Delsarte–Yudin bounds for 37 axes on ℝP³ with the frame potential (1 − r²)^(3/2)

N = 37 undirected axes in ℝ⁴ act as classical particles. Two at an angle θ have the distance r = sin θ. (As unit quaternions they are orientations of a rigid body, and θ is half the rotation angle.) The energy E sums (1 − r²)^(3/2) over all 666 pairs, and E₀ is its minimum. Particles may coincide.

Bounds are rounded outwards (lower ones down, upper ones up). Gaps and the slack on the trial come from the printed bounds, and shares of the slack are rounded so that they add up.

With t = cos²θ, a pair has f(t) = t^(3/2). The zonal polynomials of ℝP³ are P₁ = (4t − 1)/3, P₂ = (16t² − 12t + 1)/5, P₃ = (64t³ − 80t² + 24t − 1)/7, P₄ = (256t⁴ − 448t³ + 240t² − 40t + 1)/9, P₅ = (1024t⁵ − 2304t⁴ + 1792t³ − 560t² + 60t − 1)/11, … By the addition theorem, each structure factor S_k = 1 + (2/37) Σ_pairs P_k(t) is a sum of squares. For h = Σ c_k P_k,
E = 684.5 c₀ − 18.5 h(1) + Σ_pairs (f − h) + 18.5 Σ_(k≥1) c_k S_k,
so E₀ ≥ 684.5 c₀ − 18.5 h(1) if h ≤ f and c₁, c₂, … ≥ 0. Numerically f = 0.170 + 0.655 P₁ + 0.202 P₂ − 0.0360 P₃ + 0.0137 P₄ − 0.00684 P₅ + 0.00393 P₆ + … The negative P₃ term rules out h = f.

Linear programs find h, and interval arithmetic proves h ≤ f. The dual optimum (uncertified) gives a particle w partners at each contact point t, and its first negative S_k shows the least degree worth trying next.
degree | t (w) with w ≥ 0.01 | f(t) | lower bound | next S_k ≤ −0.002 (k ≤ 20) | seconds
1 | 0.229 (36) | 0.11 | 73.0 | S₂ = −5.6 | 0.02
2 | 0.167 (33.3), 1 (2.7) | 0.068, 1 | 91.86 | – | 0.02

The best of 300 descents puts the particles on 11 sites, to within r = 0.02: 4 sites holding 4 and 7 sites holding 3. Between sites t runs from 4×10⁻⁵ to 0.311. Its S_k start 0.0045, 0.046, 7.3, 1.6, 3.2, 4.6. Its verified energy gives 91.86 ≤ E₀ ≤ 93.35. Random positions average 113.06, so the correlation energy (the amount that the upper bound saves) is 19.71. Relative to the correlation energy, the gap is 103% at degree 1 and 7.6% at 2.

A short certificate is exactly
h = 0.16123 + 0.649 P₁ + 0.1897 P₂,
with h ≤ f proved on 12 subintervals. It has h(1) = 0.99993 against f(1) = 1, so E₀ ≥ 91.86. Its slack on the trial is 1.49. From unrounded values, the S_k supply 14.7% of that, including S₁ (3.6%) and S₂ (11.1%). The table shares out the rest, assigning the trial's pairs to the nearest local minimum of f − h.
t | P₁, P₂ | f | h | pairs | share of slack
0.167 | −0.111, −0.112 | 0.06825 | 0.06825 | 621 | 85.1%
1 | 1, 1 | 1.00000 | 0.99993 | 45 | 0.2%

The same h gives E₀ ≥ 0.080615N² − 0.499965N for every N.
N | lower | trial's sites × occupancy | upper
35 | 81.25 | 3×4 + 7×3 + 1×2 | 82.64
36 | 86.47 | 4×4 + 6×3 + 1×2 | 87.93
37 | 91.86 | 4×4 + 7×3 | 93.35
38 | 97.40 | 5×4 + 6×3 | 98.88
39 | 103.11 | 7×4 + 3×3 + 1×2 | 104.63

Must particles come close? If all pairs have r ≥ r₀, h ≤ f is only needed there, and degree 20 gives E ≥ 91.99 for r₀ = 0.1, E ≥ 92.70 for r₀ = 0.2 and E ≥ 93.96 for r₀ = 0.3. The last exceeds the upper bound, so every ground state has a pair with r < 0.3.